From density inequalities to an energy bound: U⁺

The uranium ion U⁺ has 91 electrons and a fixed nucleus, with H = Σᵢ(−½∇ᵢ² − 92/rᵢ) + W (continuum, nonrelativistic, atomic units), where W sums 1/rᵢⱼ over 4095 pairs. A state with density ρ has kinetic energy T ≥ K∫ρ^(5/3) with K = 2.235 (Lieb–Thirring, with Frank, Hundertmark, Jex and Nam's constant), and ⟨W⟩ ≥ D(ρ) − C∫ρ^(4/3) with C = 1.68 (Lieb–Oxford), where D is the Hartree energy. Use them to bound U⁺'s lowest energy E.

Bounds are rounded outwards (lower ones down, upper ones up). Gaps and percentages come from the printed numbers.

The Hartree–Fock determinant [Rn] 5f⁴ 6d ⁶L gives E ≤ −25664. It has T = 25664 against K∫ρ^(5/3) = 19099, and a repulsion 431 below its Hartree energy against the allowance C∫ρ^(4/3) = 946 (ρ spherically averaged). So Lieb–Thirring gives away 6565, or 26% of T, and Lieb–Oxford 515.

Without W, Lieb–Thirring gives E ≥ −1.471 × 92² × 91^(1/3) ≥ −56002, where the exact shells give −92²(2/2 + 8/8 + 18/18 + 32/32 + 31/50) ≥ −39104. To keep W, use D(ρ) ≥ ∫Vρ − D(σ), which drops D(ρ − σ) ≥ 0. Here σ is a sum of Gaussians of charges q and radii a, with the potential V = Σq erf(r/a)/r. Then E ≥ 91μ − D(σ) + ∫min[Kρ^(5/3) − Cρ^(4/3) − (92/r − V + μ)ρ], minimized over ρ at each point. With (q, a) = (2.5, 0.011), (14.1, 0.055), (35.3, 0.18), (37, 0.58) and μ = −1.8, E ≥ −38986. That beats the bare shells by 118.

Instead, apply Lieb–Thirring only to a share ε of T, just to tame the concave term, and keep the rest exact. As f(ρ) = εKρ^(5/3) − Cρ^(4/3) ≥ −C²ρ/(4εK), that costs about εT + 91C²/(4εK) = 25664ε + 28.7/ε, which suggests ε ≈ 0.033. The full bound is best at ε = 0.033, which leaves 91 electrons in h = −0.4835∇² − 92/r + V − C²/(0.132K), a shift of about 9.57. Then (q, a) = (1.2, 0.0094), (5.9, 0.038), (16.9, 0.11), (37.1, 0.3), (27, 1) gives D(σ) ≤ 9970.59 (the unrounded sum of self-energies near 61.1, 365, 1036, 1830, 291 and cross terms near 204, 207, 167, 36.6, 967, 817, 180, 2214, 512, 1083) and, per electron, the lower bounds 1s² −3797.25, 2s² −662.41, 2p⁶ −640.03, 3s² −172.75, 3p⁶ −162.07, 3d¹⁰ −142.33, 4s² −50.45, 4p⁶ −45.62, 4d¹⁰ −36.67, 4f¹⁴ −24.26, 5s² −18.99, 5p⁶ −17.13, 5d¹⁰ −13.90, 6s² −11.37, 6p⁶ −10.92, 6d⁵ −10.38, so E ≥ −17001.60 − 9970.59 ≥ −26973.

A better line under f is a tangent to its convex envelope g, taken at the local value of σ: f(ρ) ≥ g(σ) + g′(σ)(ρ − σ). For ε = 0.049, g = f above ρ = (C/(2εK))³ = 451, where the determinant has about 24 electrons. Now h = −0.4755∇² − 92/r + V + g′(σ), with (q, a) = (0.17, 0.0049), (1.2, 0.011), (5.7, 0.039), (17.1, 0.11), (37.3, 0.3), (26.8, 1). The tables give its terms at a few radii (adding V's parts as rounded), and then its filled levels beside the unscreened ones.

r | σ | V | g′(σ)
0.01 | 93600 | 17 + 96 + 161 + 175 + 140 + 30 = 619 | 275
0.03 | 12000 | 6 + 40 + 137 + 171 + 140 + 30 = 524 | 44.4
0.1 | 1260 | 2 + 12 + 57 + 137 + 135 + 30 = 373 | −2.90
0.3 | 97 | 0.6 + 4.0 + 19.0 + 57.0 + 104.8 + 29.4 = 214.8 | −6.44
1 | 1.77 | 0.2 + 1.2 + 5.7 + 17.1 + 37.3 + 22.6 = 84.1 | −6.44
3 | under 0.001 | 0.06 + 0.40 + 1.90 + 5.70 + 12.43 + 8.93 = 29.42 | −6.44

subshell | electrons | −92²/(1.902n²) | determinant's orbital energy | level ≥
1s | 2 | −4450 | −3717 | −3637.37
2s | 2 | −1113 | −651 | −641.60
2p | 6 | −1113 | −629 | −622.40
3s | 2 | −494 | −167 | −167.14
3p | 6 | −494 | −156 | −157.62
3d | 10 | −494 | −136 | −139.74
4s | 2 | −278 | −43.4 | −46.73
4p | 6 | −278 | −38.4 | −42.24
4d | 10 | −278 | −29.1 | −33.75
4f | 14 | −278 | −16.3 | −21.73
5s | 2 | −178 | −9.94 | −15.67
5p | 6 | −178 | −7.92 | −13.90
5d | 10 | −178 | −4.35 | −10.77
6s | 2 | −124 | −1.66 | −8.16
6p | 6 | −124 | −1.04 | −7.73
5f | 5 | −178 | −0.642 | −7.23

With D(σ) ≤ 10048.72 (the unrounded sum of self-energies near 2.35, 52.2, 332, 1060, 1850, 287 and cross terms near 19.1, 27.8, 29.8, 23.8, 5.14, 190, 209, 168, 36.3, 942, 793, 172, 2252, 514, 1080) and ∫[σg′(σ) − g(σ)] ≤ 378.63, E ≥ −16279.65 − 10048.72 − 378.63 ≥ −26707. Other shares, with σ refitted, give:

ε | constant shift: E ≥ | tangent: E ≥ | gain
0.01 | −28368 | −28362 | 6
0.02 | −27192 | −27132 | 60
0.1 | −28332 | −26930 | 1402
0.2 | −31694 | −27632 | 4062

Evaluating each step in the determinant splits the gap (uncertified):

step | constant, ε = 0.033 | tangent, ε = 0.049
Lieb–Oxford | 515 | 515
Lieb–Thirring on εT | 217 | 322
replacing f by a line | 555 | 191
D(ρ − σ) | 4 | 4
the rest (orbital relaxation, mesh and rounding) | 18 | 11

The pointwise, constant and tangent bounds miss the determinant by 52%, 5.1% and 4.1% of its energy. In the last, Lieb–Oxford causes 49% of the gap. The bound −26707 closes 92% of the bare shells' gap. Onsager's smearing, which needs no share of T, gives the best bound, E ≥ −26084. The pointwise, constant and tangent bounds took 0.4, 2 and 10 seconds, but the constant one started from the σ of Onsager's bound, which took 6.